Where the heavier nuclei go in LiH₄⁶⁺ as a piece of the face-centred cubic lattice

Sites 1–5 are fixed at (0,0,1), (1,0,0), (1,1,1), (2,1,2) and (3,2,2), in units of 0.7/√2. Arrangement I has Li on 1; II has Li on 2; III has Li on 3; IV has Li on 4; V has Li on 5. The other sites hold protons. An electron in ℝ³ has H = −½Δ − Σ Zᵢ/rᵢ in atomic units, Zᵢ being the 5 charges and rᵢ its distances to them. How do I, II, III, IV and V rank by the ground energy E, and by E + U with the nuclear repulsion U?

Bounds are rounded outwards (lower ones down, upper ones up). Differences and the percentage come from the printed bounds.

First, each one's point group, its repulsion, and the upper bound from an atomic orbital exp(−Zᵢrᵢ) on the best site:
I (C₁): U = 9/0.7 + 5/√1.47 + 1/√2.94 + 3/√3.43 is in [19.18413, 19.18414]. Site 1 feels the potential 2/0.7 + 1/1.21 + 1/1.85 ≈ 4.22, and gives E ≤ −8.58.
II (C₁): U = 9/0.7 + 5/√1.47 + 3/√2.94 + 1/√3.43 is in [19.27065, 19.27066]. Site 2 feels the potential 2/0.7 + 1/1.21 + 1/1.71 ≈ 4.27, and gives E ≤ −8.62.
III (C₁): U = 11/0.7 + 5/√1.47 + 1/√2.94 + 1/√3.43 is in [20.96137, 20.96138]. Site 3 feels the potential 3/0.7 + 1/1.21 ≈ 5.11, and gives E ≤ −9.40.
IV (C₁): U = 9/0.7 + 7/√1.47 + 1/√2.94 + 1/√3.43 is in [19.75380, 19.75381]. Site 4 feels the potential 2/0.7 + 2/1.21 ≈ 4.51, and gives E ≤ −8.86.
V (C₁): U = 7/0.7 + 5/√1.47 + 3/√2.94 + 3/√3.43 is in [17.49341, 17.49342]. Site 5 feels the potential 1/0.7 + 1/1.21 + 1/1.71 + 1/1.85 ≈ 3.38, and gives E ≤ −7.80.

By Lieb's monotonicity theorem, E can't fall if none of the 10 distances shrinks. No matching of equal nuclei does that for any two of I, II, III, IV and V.

Write E = −k²/2. Relative to −½Δ + k²/2, each k/rᵢ has the eigenvalue 1/n on the nth shell of Sturmians (hydrogen orbitals with exponent k) about its site. Raising these to 1/(N+1) past shell N can only strengthen the attraction, and dropping them only weaken it, so finite matrices enclose E (Birman–Schwinger). The table has these enclosures, and how many of the 10 pairs they order.
N | I | II | III | IV | V | by E | by E+U | time
2 | [−10.2, −7.2] | [−10.2, −7.2] | [−10.4, −7.7] | [−10.2, −7.1] | [−9.77, −6.22] | 0 | 0 | 0.1 s
4 | [−9.16, −8.40] | [−9.18, −8.46] | [−9.71, −9.24] | [−9.24, −8.70] | [−8.43, −7.51] | 5 | 7 | 0.2 s
6 | [−9.00, −8.74] | [−9.03, −8.79] | [−9.62, −9.46] | [−9.12, −8.93] | [−8.20, −7.87] | 7 | 9 | 0.7 s
9 | [−8.936, −8.851] | [−8.968, −8.889] | [−9.583, −9.532] | [−9.073, −9.008] | [−8.12, −8.00] | 9 | 9 | 7.5 s

N = 9 leaves open I/II in E, and I/II in E + U. The ground state is invariant under its point group, and the same shells give a floor ρ under the second invariant level. So an invariant Gaussian trial function with variance σ² has Temple's E ≥ ⟨H⟩ − σ²/(ρ − ⟨H⟩).
I: 565 functions (16 s) give E ≤ ⟨H⟩ ≤ −8.904802 and σ² ≤ 0.000467; with ρ = −5.61, E(I) ≥ −8.904802 − 0.000467/3.294802 ≥ −8.90495.
II: 565 functions (15 s) give E ≤ ⟨H⟩ ≤ −8.938632 and σ² ≤ 0.000469; with ρ = −5.6, E(II) ≥ −8.938632 − 0.000469/3.338632 ≥ −8.93878.

With the best bounds above, the differences in E are IV − III in [0.45, 0.58], II − IV in [0.069, 0.135], I − II in [0.03368, 0.03398] and V − I in [0.78, 0.91]. So III < IV < II < I < V. The widest enclosure is 8.5% of the least difference between III and V, 1.412. The differences in E + U are I − V in [0.78, 0.91], II − I in [0.05253, 0.05285], IV − II in [0.348, 0.414] and III − IV in [0.63, 0.75]. So V < I < II < IV < III.